Weighted cluster bounds for the extended Hubbard model on the two-leg ladder at n = 1

Spin-½ electrons move on an infinite one-dimensional lattice with sites A and B in each cell. Each cell's bonds, with the far end's cell offset in brackets, are of two types:
  α (legs): A–A(1), B–B(1), with t = 1
  β (rungs): A–B, with t = 1.5
Each site has three bonds.

  H = Σ_bonds [−t T_ij + V q_i q_j] + Σ_sites (U/2) q_i²,

with T_ij = Σ_σ (c†_iσ c_jσ + h.c.) and q_i = n_i − 1. Here V = 1.5 and U = 4. There is n = 1 electron per site, and e is the ground-state energy per site. How well do clusters of 2 to 8 sites bound e from below?

Bounds are rounded outwards (lower ones down, upper ones up), and levels are rounded down unless marked “about”. Unless stated otherwise, gaps and percentages come from the printed numbers.

Single bonds. Sharing each site's terms equally among its bonds writes H as a sum of two-site operators h.
  α, 2 per cell: h = −T_12 + 1.5 q_1 q_2 + (2/3)(q_1² + q_2²). Its covalent and even ionic singlets form [[0, −2], [−2, −1/6]]. With N = 0 to 4 electrons the lowest levels are 17/6, −1/3, −1/12 − (1/12)√577 ≥ −2.0851, −1/3 and 17/6.
  β, 1 per cell: h = −1.5 T_12 + 1.5 q_1 q_2 + (2/3)(q_1² + q_2²). Its covalent and even ionic singlets form [[0, −3], [−3, −1/6]]. The levels are 17/6, −5/6, −1/12 − (1/12)√1297 ≥ −3.0845, −5/6 and 17/6.
The minima add, so e ≥ [2 × (−2.0851) − 3.0845]/2 ≥ −3.6274.

Upper bounds come from trial states. Uncorrelated sites, filled at random so as to minimize just the on-site terms, have energy 0. A Hartree–Fock state in a doubled cell (densities that differ by up to 1.38 on equivalent sites) gives e ≤ −1.1222. Matrix-product states of bond dimension 16, 40 and 100 give e ≤ −1.1446, −1.1552 and −1.1561. A gap is the distance from a lower bound to −1.1561, relative to the energy 1.1561 gained over the uncorrelated sites.

Anderson's clusters. Averaging a ground state over the lattice's symmetries keeps its energy and gives equivalent terms equal means. All sites are equivalent. So if a cluster operator h has the same total coefficient, for each type of term, as one cell of H, then 2e = ⟨h⟩, which is at least the lowest level λ of h over all sectors of particle number and Sᶻ. Particle–hole symmetry makes a chemical potential unnecessary. A cluster's means refer to the lowest state of h, or to a mixture if there are several. The table gives the lower bound on e when each total is shared equally, and when the shares are optimized. Sites are named by position, so B1 is site B of cell 1.
row | sites | shape | bonds | largest sector | equal weights | optimized | gap | seconds
(a) | A0 B0 A1 | path | 1α 1β | 9 | −2.3863 | −2.2069 | 91% | <0.1
(b) | A0 B0 A1 B1 | 4-ring | 2α 2β | 36 | −1.8176 | −1.8176 | 57% | <0.1
(c) | A0 A1 B1 A2 | star | 2α 1β | 36 | −1.8275 | −1.6253 | 41% | <0.1
(d) | A0 B0 A1 B1 A2 | 4-ring, one dangling site | 3α 2β | 100 | −1.5470 | −1.3938 | 21% | 0.1
(e) | A0 B0 A1 B1 A2 B2 | two 4-rings | 4α 3β | 400 | −1.5011 | −1.3668 | 18% | 0.2
(f) | A0 B0 A1 B1 A2 B2 A3 | two 4-rings, one dangling site | 5α 3β | 1225 | −1.3906 | −1.2726 | 10% | 2
(g) | A0 B0 A1 B1 A2 B2 A3 B3 | three 4-rings | 6α 4β | 4900 | −1.3692 | −1.2359 | 6.9% | 4
Optimized, (e) with 6 sites beats every equal-weight row. At equal size, optimized (c) beats (b) despite having fewer bonds.

Number the sites as listed, from 1. Row (a) has bonds α 13, β 12. Its optimized weights round to
  h = −2 T_13 − 1.5 T_12 + 2.58 q_1² + 0.23 q_2² + 1.19 q_3² + 3 q_1 q_3 + 1.5 q_1 q_2.
With 0, 1, 2, … electrons the lowest levels are about 8.50, 0.13, −4.415, −4.413, −4.415, 0.13, 8.50. The proved minimum gives e ≥ −4.4146/2 = −2.2073. A separate certificate, not shown, has less rounded coefficients, and its own minimum over all particle numbers gives −2.2069.

Row (d) has bonds α 13 24 35, β 12 34. Its optimized weights round to
  h = −0.95 T_13 − 0.56 T_24 − 0.49 T_35 − 0.6 T_12 − 0.9 T_34 + 0.78 q_1² + 0.18 q_2² + 1.88 q_3² + 0.66 q_4² + 0.5 q_5² + 1.72 q_1 q_3 + 0.34 q_2 q_4 + 0.94 q_3 q_5 + 0.19 q_1 q_2 + 1.31 q_3 q_4.
The levels are about 8.50, 2.14, −1.33, −2.21, −2.787, −2.788, −2.787, −2.21, −1.33, 2.14, 8.50. The proved minimum gives e ≥ −2.7879/2 ≥ −1.3940. A separate certificate with less rounded coefficients gives −1.3938.

Row (e) has bonds α 13 24 35 46, β 12 34 56. Its optimized weights round to
  h = −2(T_13 + T_24 + T_35 + T_46)/4 − 0.65(T_12 + T_56)/2 − 0.85 T_34 + 1.25(q_1² + q_2² + q_5² + q_6²)/4 + 2.75(q_3² + q_4²)/2 + 3(q_1 q_3 + q_2 q_4 + q_3 q_5 + q_4 q_6)/4 − 0.08(q_1 q_2 + q_5 q_6)/2 + 1.58 q_3 q_4.
The levels are about 8.50, 3.07, −0.45, −1.37, −1.98, −2.38, −2.734, −2.38, −1.98, −1.37, −0.45, 3.07, 8.50. The proved minimum gives e ≥ −2.7336/2 = −1.3668.

Row (g) has bonds α 13 24 35 46 57 68, β 12 34 56 78. In its certificate, h is the sum over rows of the coefficient times the average of the operators.
operators | equal share | mean at equal shares (uncertified) | optimized coefficient, rounded
T_ij on α bonds, total −2:
  T_13, T_24, T_57, T_68 | 2/3 | 0.78 | −1.03
  T_35, T_46 | 1/3 | 1.30 | −0.97
T_ij on β bonds, total −1.5:
  T_12, T_78 | 1/2 | 1.43 | −0.27
  T_34, T_56 | 1/2 | 0.47 | −1.23
q_i², total 4:
  q_1², q_2², q_7², q_8² | 1/2 | 0.48 | 0.46
  q_3², q_4², q_5², q_6² | 1/2 | 0.56 | 3.54
q_i q_j on α bonds, total 3:
  q_1 q_3, q_2 q_4, q_5 q_7, q_6 q_8 | 2/3 | −0.28 | 1.42
  q_3 q_5, q_4 q_6 | 1/3 | −0.41 | 1.58
q_i q_j on β bonds, total 1.5:
  q_1 q_2, q_7 q_8 | 1/2 | −0.36 | −0.19
  q_3 q_4, q_5 q_6 | 1/2 | −0.30 | 1.69
The levels are about 8.50, 4.51, 1.19, −0.62, −1.76, −2.06, −2.31, −2.40, −2.472, −2.40, −2.31, −2.06, −1.76, −0.62, 1.19, 4.51, 8.50. The proved minimum gives e ≥ −2.4719/2 ≥ −1.2360. A separate certificate with less rounded coefficients gives −1.2359. Equal weights let ⟨T_12⟩ exceed ⟨T_34⟩ by 0.96, and the optimum brings both to about 0.94.

Reweighting (g) gains 0.1333, or 63% of its gap at equal weights. By the unrounded bounds of separate runs, reweighting only T_ij gives 68% of that gain, only q_i q_j gives 27% and only q_i² gives 6%. Reweighting all but T_ij gives 51%, all but q_i q_j gives 76% and all but q_i² gives 69%.

The gap 0.0798 of (g) splits among the terms of H by the difference of their uncertified means:
term | coefficient per site | mean in the bound | in the best trial state | part of the gap
T_ij on α bonds | −1 | 0.8746 | 0.5878 | 0.287
T_ij on β bonds | −0.75 | 0.9441 | 1.0899 | −0.109
q_i² | 2 | 0.5136 | 0.6677 | 0.308
q_i q_j on α bonds | 1.5 | −0.2958 | −0.4555 | −0.240
q_i q_j on β bonds | 0.75 | −0.3157 | −0.5375 | −0.166

Result: −1.2359 ≤ e ≤ −1.1561, a gap of 6.9%. The lower bound comes from the separate certificate for row (g). The best mean-field energy found, −1.1222, is too high by 0.0339 to 0.1137.